The transverse-field Ising model on a tube of 4 stacked squares, at Γ = 3

With Pauli matrices on 16 sites, H = C − Γ Σ Xᵢ and C = Σ J ZᵢZⱼ over 28 bonds:
J = 2 on 1–4, 2–3, 3–4, 5–6, 9–10, 13–16, 14–15, 15–16
J = 1 on 5–8, 5–9, 6–7, 6–10, 7–8, 7–11, 8–12, 9–12, 10–11, 11–12
J = −1 on 1–2, 1–5, 2–6, 3–7, 4–8, 9–13, 10–14, 11–15, 12–16, 13–14
Bound the lowest energy E₀.

Bounds are rounded outwards (lower ones down, upper ones up), and the values g(b) are rounded down before they are summed. Errors come from the printed bounds.

C is least, −32, in 2 configurations, such as {2,4,6,8,9,11,13,15} down, which frustrates 1–2, 13–14. So −32 − 16×3 = −80 ≤ E₀ ≤ −48, the energy with every X = 1. Give each site half of its bonds' energy, of size at most ½Σ|J|. Xᵢ anticommutes with that, so E₀ ≥ −8×√(3² + 2²) − 8×√(3² + 2.5²) ≥ −60.086.

No off-diagonal element is positive, so E₀ ≥ min Hψ/ψ over configurations, for any ψ > 0 (Barta). Take ψ = r^(C/2) with r = 0.8572. If flipping site i raises C by 2bᵢ, then Hψ/ψ = Σ g(bᵢ) with g(b) = −b/2 − 3×0.8572ᵇ, which is at least −3.889 at b = 5, −3.62 at 4, −3.39 at 3, −3.205 at 2, −3.072 at 1, −3 at 0, −3 at −1, −3.083 at −2, −3.263 at −3, −3.557 at −4, −3.983 at −5. The worst configuration at 7 of the 31 values of C:
C | configurations | down spins of the worst | Hψ/ψ
−32 | 2 | {2,4,6,8,9,11,13,15} | 8g(5) + 4g(4) + 4g(2) ≥ −58.412
−28 | 8 | {2,4,6,8,9,11,15} | 6g(5) + 5g(4) + g(3) + 2g(2) + g(1) + g(−2) ≥ −57.389
−26 | 8 | {2,4,6,8,9,11,13,14} | 5g(5) + 4g(4) + g(3) + 4g(2) + g(1) + g(−1) ≥ −56.207
−10 | 3072 | {2,4,6,8,9,11,12} | 5g(5) + g(4) + 3g(2) + g(1) + 2g(0) + g(−2) + g(−4) + 2g(−5) ≥ −56.358
0 | 7636 | {1,3,5,7,9,10,11,12} | 3g(5) + g(4) + g(3) + 3g(2) + 3g(−2) + g(−3) + g(−4) + 3g(−5) ≥ −56.31
10 | 3072 | {1,3,5,6,7,9,10,11,12} | 2g(5) + g(4) + g(2) + 2g(0) + g(−1) + 3g(−2) + g(−4) + 5g(−5) ≥ −56.324
32 | 2 | {5…12} | 4g(−2) + 4g(−4) + 8g(−5) ≥ −58.424
The other 24 values of C give at least −57.317, so Barta's bound is E₀ ≥ −58.424.

The eigenvector certifies −52.80169 ≤ E₀ ≤ −52.80168. It has mean X ≈ 0.86, and weight ≈ 0.018 on the 2 minima of C. Optimized Barta and Rayleigh bounds, with sizes counted after symmetry, and errors from that upper end relative to the 4.80168 that it gains below −48:
  log ψ ∝ C (1 parameter): −58.406 (117%) and −52.466 (7.0%)
  a weight per bond (10 parameters, 0.2 s): −57.999 (108%) and −52.520 (5.9%)
  + ZᵢZⱼ at distance 2 (21 parameters, 0.6 s): −54.381 (33%) and −52.754 (0.99%)
  + all ZᵢZⱼ (36 parameters, 0.9 s): −53.548 (16%) and −52.789 (0.26%)
  + any function of each bᵢ (43 parameters, 1 s): −53.241 (9.1%) and −52.7955 (0.13%)
Minimizing ⟨H⟩ subject only to ⟨O†O⟩ ≥ 0 needs no enumeration. It gives −53.369 (12%; 112 moments) with O spanned by 1 and single Paulis, −53.369 (12%; 296 moments, 0.1 s) with bond ZZ too and −52.864 (1.3%; 2316 moments, 6 s) with all bond strings.

The two simple lower bounds at other fields, each retuned, with wC shared out among the sites and the rest bounded by C's minimum:
Γ | w | anticommutation ≥ | r | Barta ≥ | E₀ ≤
0.25 | 0.2 | −33.85 | 0.53 | −32.45 | −32.14
1 | 0.85 | −39.37 | 0.709 | −36.46 | −34.28
10 | 1 | −164.05 | 0.9516 | −163.48 | −161.30